A two-dimensional exciton moving across a magnetic field

An electron and a hole with mass ratio m_h/m_e = 4 have pseudomomentum K = 0.25 across a field B = 1, which puts their guiding centres K/B = 0.25 apart. In units with reduced mass and Coulomb coupling 1, their relative motion has H = ½(p + A)² + 0.08(x − 0.25)² + 0.08y² − 1/r, with A = (−0.3y, 0.3x). Enclose E, the lowest level, in the 2D continuum.

Bounds, including intermediate ones, are rounded outwards (lower ones down, upper ones up), and each ε up to which W ≥ 0 is proved is rounded down. Gaps and percentages come from the printed numbers.

Expanded, H = H₀ − 1/r with H₀ = ½p² + 0.125r² − 0.04x + 0.3L_z + 0.005. Its normal modes have Ω⁴ − 0.68Ω² + 0.0256 = 0, or Ω = 0.2 and 0.8. So its spectrum starts at E₀ = 0.5.

By the diamagnetic inequality, 0.495(p + A)² − 1/r ≥ −2/0.99. The rest of H is at least 0.040, so E ≥ −1.981. Giving 0.31p² to the attraction puts its level n = 1/2 at −2/0.62. Then H₀ − 0.31p² has Ω⁴ − 0.37Ω² + 2.500e-5 = 0, or Ω = 0.008221 and 0.6082; and a classical minimum of −0.0558, so it's at least 0.252. Together, E ≥ −2.974. From above, the trial function e^(−λr) with n, m = 1/2, 0 has ⟨H⟩ = 0.5λ² − 2λ + 0.005 + 0.1875/λ², and λ = 2 gives E ≤ −1.948.

To prove E ≥ ε, show that H − ε has no negative eigenvalue. For a share t of the kinetic energy, write H − ε = [t(p² + λ²)/2 − 1/r] + W. The bracket is diagonal in the Sturmians, which are Coulomb functions with the common exponent λ and ⟨1/r⟩ = 1. Its entries are tλn − 1, with n = radial nodes + |m| + ½, so only the first few are negative. If W ≥ 0, then W ≥ WP(PWP)⁻¹PW for any projector P (Aronszajn), and with P on a few Sturmians that leaves a finite matrix. For one function φ, with w = ⟨s, Wφ⟩ on each Sturmian s, the determinant changes sign, so that one negative eigenvalue is lifted, if ⟨φ, Wφ⟩ + Σw²/(tλn − 1) < 0. Sturmians left out of a table have w = 0.

Take t = 0.63, λ = 2 and ε = −1.956. Then H₀ − 0.315p² has Ω⁴ − 0.365Ω² + 6.250e-6 = 0, or Ω = 0.0041381 and 0.60414; and a classical minimum of −0.1134, so it's at least 0.19073. That is at least ε + tλ²/2 = −0.696, so W ≥ 0. For the single Sturmian φ with n, m = 1/2, 0, which L_z annihilates,
  Wφ = [0.37/r − 0.039 + 0.125r² − 0.04x]φ.
The table has each operator's element between s and φ at λ = 1. By scaling, w is their sum with the weights −0.039/2 = −0.0195, 0.125/2³ = 0.015625 and −0.04/2² = −0.01, plus 0.37 for s = φ.
s (n, m) | overlap | r² | x | w | tλn − 1 | w²/(tλn − 1)
1/2, 0 | 1/2 | 3/4 | 0 | 0.3720 | −0.37 | −0.3740
3/2, 0 | −1/2 | −9/4 | 0 | −0.02541 | 0.89 | 7.3e-4
3/2, 1 | 0 | 0 | 3√2/8 | −0.005303 | 0.89 | 3.2e-5
3/2, −1 | 0 | 0 | 3√2/8 | −0.005303 | 0.89 | 3.2e-5
5/2, 0 | 0 | 9/4 | 0 | 0.03516 | 2.15 | 5.7e-4
5/2, 1 | 0 | 0 | −√6/8 | 0.003062 | 2.15 | 4.4e-6
5/2, −1 | 0 | 0 | −√6/8 | 0.003062 | 2.15 | 4.4e-6
7/2, 0 | 0 | −3/4 | 0 | −0.01172 | 3.41 | 4.0e-5
The last column and ⟨φ, Wφ⟩ = 0.3720 add up to −5.9e-4 < 0. That lifts the bracket's only negative entry, so E ≥ −1.956.

Now P takes all Sturmians with n ≤ N. The upper bound is Rayleigh–Ritz's in the same shells, with its own λ, and both are checked in interval arithmetic.
N | functions | λ | t | lower | upper | gap/binding | seconds, given λ
1/2 | 1 | 2.1 | 0.63 | −1.9530 | −1.9481 | 0.0020 | 0.03
3/2 | 4 | 1.7 | 0.63 | −1.95047 | −1.950201 | 1.1e-4 | 0.02
5/2 | 9 | 2 | 0.63 | −1.950288 | −1.950248 | 1.6e-5 | 0.03
9/2 | 25 | 2 | 0.63 | −1.95026941 | −1.95026905 | 1.5e-7 | 0.03
The binding energy obeys 2.45026905 ≤ E₀ − E ≤ 2.45026941, and relative gaps use its lower end. The earlier lower bounds fall short of the best upper one by 1.3% (diamagnetic inequality), 42% (shared kinetic energy) and 0.23% (one-function projection).

Perturbation theory from −2 adds 0.051875 at first order, and −0.002426 (|m| = 0) and −1.313e-4 (|m| = 1) at second order. Its total, −1.950682, is below the best lower bound by 0.017% of the binding energy.

At N = 5/2 and λ = 2, a small t leaves more Sturmians with tλn < 1, and a large t makes W ≥ 0 fail sooner:
t | 1/(tλ) | W ≥ 0 is proved up to ε = | lower
0.06 | 8.33 | 0.364 | none found
0.2 | 2.50 | 0.046 | −1.95055
0.3 | 1.67 | −0.184 | −1.950366
0.63 | 0.794 | −1.070 | −1.950288

The best Ritz function's moments (uncertified), with the first trial's in brackets, are ⟨1/r⟩ ≈ 4.08 (4.00), ⟨x²⟩ ≈ 0.173 (0.188), ⟨y²⟩ ≈ 0.172 (0.188), ⟨x⟩ ≈ 0.00547 (0) and ⟨L_z⟩ ≈ −1.18e-5 (0). The weights of abs(m) = 0, 1 and 2 are 0.999952, 4.7e-5 and 3.8e-9.

Varying K/B, which leaves E₀ the same:
K/B | binding at least | at most
0.025 | 2.4551 | 2.4552
0.15 | 2.4533 | 2.4534
0.25 | 2.4502 | 2.4503
0.325 | 2.4468 | 2.4469

The lowest level of H + gx is concave in g, and its slope is the mean ⟨x⟩. So the chords between lower bounds at ±g and E ≤ −1.95026905 enclose that mean.
g | lower at g | lower at −g | mean ≥ | ≤
0.01 | −1.95022149 | −1.95033103 | 0.0047 | 0.0062
0.001 | −1.95026400 | −1.95027495 | 0.00505 | 0.00590
0.0001 | −1.95026886 | −1.95026996 | 0.0019 | 0.0091
The exciton's velocity is dE/dK = 0.16·(0.25 − ⟨x⟩), so 0.03905 ≤ dE/dK ≤ 0.03920, against 0.04 without the field.